A particle in a floor plan of eleven rectangles

A · · B
C D E F
G H · I
J K · ·

The columns are 3, 2, 1 and 1 wide, and the rows, from the top, 4, 2, 4 and 3 high. Bound the lowest eigenvalue λ of the continuum −∇² in the lettered region, with ψ = 0 on its walls. How is the kinetic energy shared between the directions?

Bounds, including the ranges in percent, are rounded outwards (lower ones down, upper ones up). Gaps and those ranges come from the printed bounds.

Enlarging the region lowers λ, so the enclosing 7×13 box gives λ ≥ π²(1/49 + 1/169) ≥ 0.2598. Rounding it into a disc of the same area 69 also lowers it (Faber–Krahn), so λ ≥ 2.4048²π/69 ≥ 0.2633. Along a wall-to-wall chord of length ℓ, the kinetic energy is at least π²/ℓ² per unit probability. Summed over the axis-parallel chords through a point, 1/ℓ² is 1/169 + 1/49 = 218/8281 in C; 1/100 + 1/49 = 149/4900 in F; 1/81 + 1/49 = 130/3969 in D; 1/169 + 1/25 = 194/4225 in G and J; 1/81 + 1/25 = 106/2025 in H and K; 1/169 + 1/9 = 178/1521 in A; and no less in B, E and I. So λ ≥ 218π²/8281 ≥ 0.2598.

The inscribed 5×9 rectangle CDGHJK gives λ ≤ 106π²/2025 ≤ 0.5167. A better trial state mixes the normalized ground states of three rectangles, each extended by zero: u₁ on CDGHJK (5×9, level 0.5167), u₂ on ACGJ (3×13, level 1.156) and u₃ on CDEF (7×2, level 2.669). Where they overlap, (∫uᵢuⱼ, ∫∇uᵢ·∇uⱼ) is (0.613, 0.279) for u₁u₂; (0.174, 0.0564) for u₁u₃; (0.231, 0.0601) for u₂u₃. These are rounded to the safe side, and ψ = 50u₁ + 3u₂ + u₃ has ∫ψ² ≥ 2712.686 and ∫|∇ψ|² ≤ 1394.5236, so λ ≤ 0.5141.

Hersch's method gives each shared edge its own number p, and adds p∫ψ² over that edge to the energy on one side and −p∫ψ² on the other, which changes nothing in total. Each rectangle then separates into intervals with these Robin coefficients at their ends (∞ at walls), and λ is at least the lowest rectangle's level. The table gives each interval's two coefficients and its ground state, with rounded constants and coordinates measured within the rectangle, and adds up the exact levels, each rounded down.

rectangle | x ends: ground state | y ends: ground state | level ≥
A | (∞, ∞): sin(πx/3) | (−0.779, ∞): sinh(0.776(4−y)) | 1.0966 − 0.6020 = 0.4946
B | (∞, ∞): sin(πx) | (−3.062, ∞): sinh(3.06(4−y)) | 9.8696 − 9.3759 = 0.4937
C | (∞, 0.314): sin(0.670x) | (−0.257, 0.779): sin(0.212(2−y) + 0.27) | 0.4485 + 0.0449 = 0.4934
D | (−0.314, 1.398): sin(0.244(2−x) + 0.17) | (−0.17, ∞): sin(0.659(2−y)) | 0.0594 + 0.4345 = 0.4939
E | (−1.398, 1.295): cosh(1.40(1−x) + 1.6) | (∞, ∞): sin(πy/2) | −1.9737 + 2.4674 = 0.4937
F | (−1.295, ∞): sinh(0.969(1−x)) | (3.062, 3.062): sin(1.20y + 0.37) | −0.9390 + 1.4349 = 0.4959
G | (∞, 0.193): sin(0.624x) | (0.232, 0.257): cos(0.323y − 0.62) | 0.3889 + 0.1046 = 0.4935
H | (−0.193, ∞): sin(0.639(2−x)) | (0.219, 0.17): cos(0.292y − 0.64) | 0.4078 + 0.0854 = 0.4932
I | (∞, ∞): sin(πx) | (∞, −3.062): sinh(3.06y) | 9.8696 − 9.3759 = 0.4937
J | (∞, 0.211): sin(0.631x) | (∞, −0.232): sin(0.309y) | 0.3983 + 0.0953 = 0.4936
K | (−0.211, ∞): sin(0.622(2−x)) | (∞, −0.219): sin(0.327y) | 0.3866 + 0.1067 = 0.4933

Hence λ ≥ 0.4932, set by H. Subdividing tightens this. Each row below uses the optimal p on its grid for the lower bound, and Rayleigh–Ritz with piecewise biquadratic functions for the upper one. Graded parts grow as 1:3:5:… from both ends.

parts per side | numbers p | functions | lower | upper | gap/upper | time
1 | 12 | 25 | 0.4935 | 0.5065 | 2.6% | 7 ms
2 equal | 68 | 137 | 0.4962 | 0.5021 | 1.2% | 30 ms
4 equal | 312 | 625 | 0.4986 | 0.5014 | 0.56% | 60 ms
8 equal | 1328 | 2657 | 0.4999 | 0.5011 | 0.24% | 0.2 s
8 graded | 1328 | 2657 | 0.50044 | 0.50100 | 0.11% | 0.3 s
16 graded | 5472 | 10945 | 0.50081 | 0.50098 | 0.034% | 0.8 s

The certificate's 0.4932 closes 97% of the gap between Faber–Krahn's 0.2633 and the upper bound 0.50098.

Let T be the ground state's kinetic energy along the x axis. Multiplying that term by t is the same as dividing lengths along the axis by √t, and the new level is at most 0.50098 + (t − 1)T.

t | lower | upper | hence
0.25 | 0.19629 | 0.19652 | T ≤ 0.407
0.64 | 0.35761 | 0.35785 | T ≤ 0.399
0.81 | 0.42551 | 0.42577 | T ≤ 0.398
1.21 | 0.58322 | 0.58353 | T ≥ 0.391
1.44 | 0.67307 | 0.67341 | T ≥ 0.391
4 | 1.00 | 1.65 | T ≥ 0.166

With 0.50081 ≤ λ ≤ 0.50098, T is 78% to 80% of λ along x (the best trial state has 78.7%).